The Hartree–Fock weight in perylene, from energy moments

Perylene, C₂₀H₁₂, has the SMILES c1cc2cccc3c4cccc5cccc(c(c1)c23)c54, whose order numbers its heavy atoms. It is held planar, with these (y, z) in Å and their images under y → −y and z → −z: C1 (−2.42, −2.89), C2 (−1.23, −3.58), C3 (0, −2.88), C6 (2.43, −1.48), C7 (1.25, −0.74), C19 (0, −1.44). Hydrogens lie on the outer bisectors, with C–H = 1.09 Å. Ĥ is the Coulomb Hamiltonian of 6 of its 20 valence π electrons (126 electrons in all are frozen) in 11 orbitals: π₈² π₉² π₁₀² of Hartree–Fock (RHF) in 6-31G, and the lowest 8 of the 10 virtual π combinations closest to the STO-3G space. Its rounded integrals define a finite-basis problem, not the continuum one. Energies are in mEh, with totals counted from E(RHF) = −764.135 Eh. The Fock levels are π₈ −324, π₉ −319, π₁₀ −238, π₁₁ 110, π₁₂ 206 (12% each on C19 and C20), π₁₃ 212, π₁₄ 221, π₁₅ 226 (9% each on C19 and C20), π₁₆ 338, π₁₇ 354 and π₁₈ 407. Percentages are uncertified weights of orbitals on atoms and, below, of vectors in excitations i → a of the RHF determinant (only the largest are listed).

ψ is the lowest of 2325 ¹Ag states (in D₂h), with energy E₀. Bound w = |⟨Φ|ψ⟩|², for the RHF determinant Φ, from its Lanczos coefficients a_k (diagonal) and b_k, which encode its energy moments, and a sharp floor under the second level. Bounds are rounded outwards. Widths are taken from the printed bounds; other table entries, intermediate steps and diagnostics use unrounded values.

As exceptions, (V/D)², the share of the variance and the share of the slack come from the printed numbers.

The second ¹Ag level (68% π₁₀ → π₁₄), rounded down, is β = 260. A verified Cholesky factorization of Ĥ − β plus a rank-one term proves that only ψ lies below it (this step needs the whole matrix, and is not timed below). So w is Φ's whole weight below 260. These are the heaviest excitations in ψ, each with the norm V and mean energy D of its part of ĤΦ, and the first-order weight (V/D)² (all uncertified):
excitation | coupling V | energy D | (V/D)² | weight in ψ
π₈ π₉ → π₁₂ π₁₃ | 60 | 911 | 0.0043 | 0.0071
π₈ π₁₀ → π₁₁ π₁₃ | 48 | 632 | 0.0058 | 0.0058
π₁₀² → π₁₁² | 32 | 399 | 0.0064 | 0.0048
π₉ π₁₀ → π₁₁ π₁₂ | 37 | 603 | 0.0038 | 0.0039
π₉ π₁₀ → π₁₃ π₁₄ | 45 | 741 | 0.0037 | 0.0030

Their V² make up 37% of the variance, b₁² = 167.27². With a₁ = 0, Cantelli's inequality gives w ≥ 260²/(260² + 167.27²) ≈ 0.707. Next, a₂ = 855.35, so the Ritz values are 427.675 ∓ √(427.675² + 167.27²) = −31.55 and 886.90. As E₀ is below the first, averaging (Ĥ − 886.90)² in Φ gives w ≤ (167.27² + 886.90²)/918.45² ≈ 0.966 (Gauss). For the other side, the pivots of the Lanczos matrix minus β start from d₁ = −260, with d₂ = 855.35 − 260 + 167.27²/260 = 703.0. Closing the chain with a* = β + b₂²/d₂ = 260 + 313.15²/703.0 = 399.5 makes β an eigenvalue, with the levels −41.5, 260 and 1036.3 (Gauss–Radau) and the lowest eigenvector (1, −0.2480, 0.1761). No spectrum with these moments has less weight below β (Chebyshev–Markov–Stieltjes), so w ≥ 1/(1 + 0.2480² + 0.1761²) ≈ 0.915.

Repeating this for 8 steps (24 ms to find a_k and b_k), the lowest levels also enclose E₀ (Lehmann, Ritz). The last column uses the uncertified w = 0.95281:
k | a_k | b_k | d_k | a* | E₀ ≥ | E₀ ≤ | w ≥ | w ≤ | width/(1 − w)
1 | 0 | 167 | −260 | 152 | −107.7 | 0 | 0.707 | 1 | 6.2
2 | 855 | 313 | 703 | 399 | −41.5 | −31.5 | 0.915 | 0.966 | 1.1
3 | 1245 | 551 | 846 | 619 | −36.3 | −34.4 | 0.944 | 0.958 | 0.30
4 | 1512 | 638 | 892 | 715 | −35.40 | −34.98 | 0.9508 | 0.9544 | 0.076
5 | 1662 | 863 | 947 | 1047 | −35.25 | −35.11 | 0.9521 | 0.9535 | 0.030
6 | 1878 | 756 | 832 | 947 | −35.200 | −35.162 | 0.95259 | 0.95304 | 0.0095
7 | 1833 | 771 | 886 | 930 | −35.188 | −35.177 | 0.95273 | 0.95289 | 0.0034
8 | 1817 | 757 | 887 | 907 | −35.1842 | −35.1811 | 0.952787 | 0.952836 | 0.0010

At k = 3, 63% of the slack is in the lower bound, whose spectrum puts 0.023 at 260. The true second level has 0.00076, and the heaviest excited levels have 0.0031 at 564 (16% π₉ π₁₀ → π₁₃ π₁₄), 0.0031 at 595 (12% π₈ π₉ → π₁₂ π₁₃) and 0.0041 at 684 (20% π₁₀² → π₁₃²), uncertified. Lowering β to 112 or 24 would leave w ≥ 0.918 or 0.785. Knowing E₀ = −35.18 would give Eckart's w ≥ 260/295.18 ≈ 0.880, and Gordon's w ≤ 1/(1 + (35.18/167.27)²) ≈ 0.958, and then [0.9464, 0.9539] at k = 2, [0.9516, 0.9532] at k = 3 and [0.95257, 0.95291] at k = 4.